Boundary terms in a cluster bound for the extended Hubbard model on the chain at n = 1

Spin-½ electrons move on an infinite one-dimensional lattice. The bonds are j–(j+1). Each site has two bonds.

  H = Σ_bonds [−t T_ij + V q_i q_j] + Σ_sites (U/2) q_i²,

with T_ij = Σ_σ (c†_iσ c_jσ + h.c.) and q_i = n_i − 1. Here t = 1, V = 1 and U = 8. There is n = 1 electron per site, and e is the ground-state energy per site.

Take 6 consecutive sites, numbered 1 to 6. Which equalities between the means of equivalent operators raise its lower bound on e most, starting from equal weights?

Bounds are rounded outwards (lower ones down, upper ones up). Gaps and percentages come from the printed numbers.

Averaging a ground state over the lattice's symmetries keeps its energy and gives equivalent terms equal means. So if a cluster operator h has the same total coefficient, for each type of term, as one cell of H, then e = ⟨h⟩, which is at least the lowest level λ of h over all sectors of particle number and Sᶻ. Particle–hole symmetry makes a chemical potential unnecessary. A cluster's means refer to the lowest state of h, or to a mixture if there are several. The cluster has the bonds 12 23 34 45 56. Equal weights give
  h = −0.2(T_12 + T_23 + T_34 + T_45 + T_56) + (2/3)(q_1² + q_2² + q_3² + q_4² + q_5² + q_6²) + 0.2(q_1 q_2 + q_2 q_3 + q_3 q_4 + q_4 q_5 + q_5 q_6),
and e ≥ −0.4718. The largest sector has 400 states. Some of the means that should agree are (uncertified)
  q_1² 0.086, q_2² 0.125, q_3² 0.122;
  T_12 1.055, T_23 0.583, T_34 0.984;
  q_1 q_2 −0.082, q_2 q_3 −0.041, q_3 q_4 −0.075.

Upper bounds come from trial states. Uncorrelated sites, filled at random so as to minimize just the on-site terms, have energy 0. A Hartree–Fock state in a doubled cell (local spins up to 0.46, hardly any net spin) gives e ≤ −0.2791. Matrix-product states of bond dimension 16, 40 and 100 give e ≤ −0.3654, −0.3660 and −0.3661. A gap is the distance from a lower bound to −0.3661, relative to the energy 0.3661 gained over the uncorrelated sites.

If operators F and G are equivalent in the lattice, a multiple of F − G may be added to h, and the best one forces ⟨F⟩ = ⟨G⟩. Below, operators are averaged over the permutations generated by (1 6)(2 5)(3 4). We write S_i for the spin at i, X_ij = Σ_σ (c†_iσ c_jσ + h.c.)(n_i,−σ − ½), Y_ij = Σ_σ (c†_iσ c_jσ + h.c.)(n_i,−σ − n_j,−σ)² and S_ij = ½ c†_i σ c_j + h.c. (σ being the Pauli matrices). For the five types of operator whose means disagree most, among simple ones on up to three orbitals, imposing just the most violated relation gives
  Y_12 − Y_23, with mean 0.511: e ≥ −0.4582;
  T_12 − T_23, with mean 0.472: e ≥ −0.4594;
  S_2·S_3 − S_1·S_2, with mean 0.376: e ≥ −0.4543;
  S_2·S_5 − S_1·S_4, with mean 0.145: e ≥ −0.4656;
  S_1·S_24 − S_2·S_35, with mean 0.126: e ≥ −0.4646.
Each step below makes such trials and keeps the best, reoptimizing all coefficients.
step | F | G | ⟨F⟩, ⟨G⟩ before | both after | lower bound | its rise as a share of the starting gap
1 | S_2·S_3 | S_1·S_2 | −0.214, −0.590 | −0.418 | −0.4543 | 17%
2 | q_2² | q_1² | 0.129, 0.070 | 0.105 | −0.4082 | 44%
3 | Y_12 | Y_23 | 0.863, 0.559 | 0.685 | −0.3938 | 14%
4 | S_3·S_24 | S_2·S_13 | −0.093, −0.200 | −0.115 | −0.3875 | 6.0%
5 | S_3·S_4 | S_1·S_2 | −0.354, −0.426 | −0.405 | −0.3851 | 2.3%
6 | T_34 | T_12 | 0.807, 0.698 | 0.722 | −0.3837 | 1.3%
7 | Y_23 | Y_34 | 0.676, 0.665 | 0.673 | −0.3828 | 0.9%
8 | T_25 | T_14 | −0.135, −0.172 | −0.151 | −0.3826 | 0.2%
9 | X_13 | X_31 | 0.032, 0.027 | 0.029 | −0.3825 | 0.1%

At step 2 the largest mismatch, 0.150 between Y_12 and Y_34, would have gained 0.0024, against 0.0461 for the one kept. Steps 1, 3, 4, 5, 7, 8 and 9 bring in operators that h did not contain. Rounded to three decimals, which removes step 1, the final certificate adds to h
  1.255(q_2² − q_1²) + 0.236(Y_12 − Y_23) + 0.14(S_3·S_24 − S_2·S_13) + 0.073(S_3·S_4 − S_1·S_2) + 0.153(T_34 − T_12) + 0.13(Y_23 − Y_34) + 0.012(T_25 − T_14) + 0.026(X_13 − X_31).
With 0, 1, 2, … electrons the lowest levels are about 5.00, 3.19, 1.40, 0.40, −0.350, −0.365, −0.382, −0.365, −0.350, 0.40, 1.40, 3.19, 5.00. The proved minimum gives e ≥ −0.3825.

Optimizing the weights of H's terms imposes 6 relations and gives −0.3827. Whole families, with P_ij = c†_i↑ c†_i↓ c_j↓ c_j↑ + h.c. and R_kij = c†_k↑ c†_k↓ (c_i↓ c_j↑ + c_j↓ c_i↑) + h.c., add to that:
family | more relations | lower bound | share of that gap closed
+ q_k² S_i·S_j | 14 | −0.3825 | 1.2%
+ Y_ij | 3 | −0.3825 | 1.2%
+ P_ij | 4 | −0.3826 | 0.6%
+ S_k·S_ij | 5 | −0.3826 | 0.6%
+ R_kij | 5 | −0.3826 | 0.6%
+ q_k² T_ij | 9 | −0.3826 | 0.6%
+ q_i² q_j² | 4 | −0.3826 | 0.6%
+ S_i·S_j | 4 | −0.3826 | 0.6%
+ the families on up to two orbitals together | 22 | −0.3824 | 1.8%
+ the families on up to three orbitals together | 60 | −0.3824 | 1.8%
The single families' largest mismatches at the optimized weights are q_1² S_3·S_4 −0.039 against q_3² S_5·S_6 −0.040; Y_12 0.677 against Y_34 0.670; P_12 0.046 against P_34 0.045; S_3·S_26 0.086 against S_2·S_15 0.076; R_246 0.0004 against R_135 −0.001; q_2² T_34 0.070 against q_3² T_12 0.068; q_1² q_2² 0.049 against q_3² q_4² 0.048; S_2·S_5 −0.192 against S_1·S_4 −0.199.
The families q_k T_ij, X_ij, q_i q_j and T_ij, with twelve relations in all, gain next to nothing alone and have no row. The last row took 0.3 s from a warm start, and the nine chosen relations reach 99.9% of its gain over their starting point.

The gap 0.0163 of the best bound splits among the terms of H by the difference of their uncertified means:
term | coefficient per site | mean in the bound | in the best trial state | part of the gap
q_i² | 4 | 0.09612 | 0.08939 | −0.0269
T_ij | −1 | 0.72105 | 0.68086 | 0.0402
q_i q_j | 1 | −0.04580 | −0.04283 | 0.0030

Result: −0.3824 ≤ e ≤ −0.3661, a gap of 4.5%. The lower bound comes from adding the families on up to two orbitals together, by a separate certificate that is not shown. The best mean-field energy found, −0.2791, is too high by 0.0870 to 0.1033.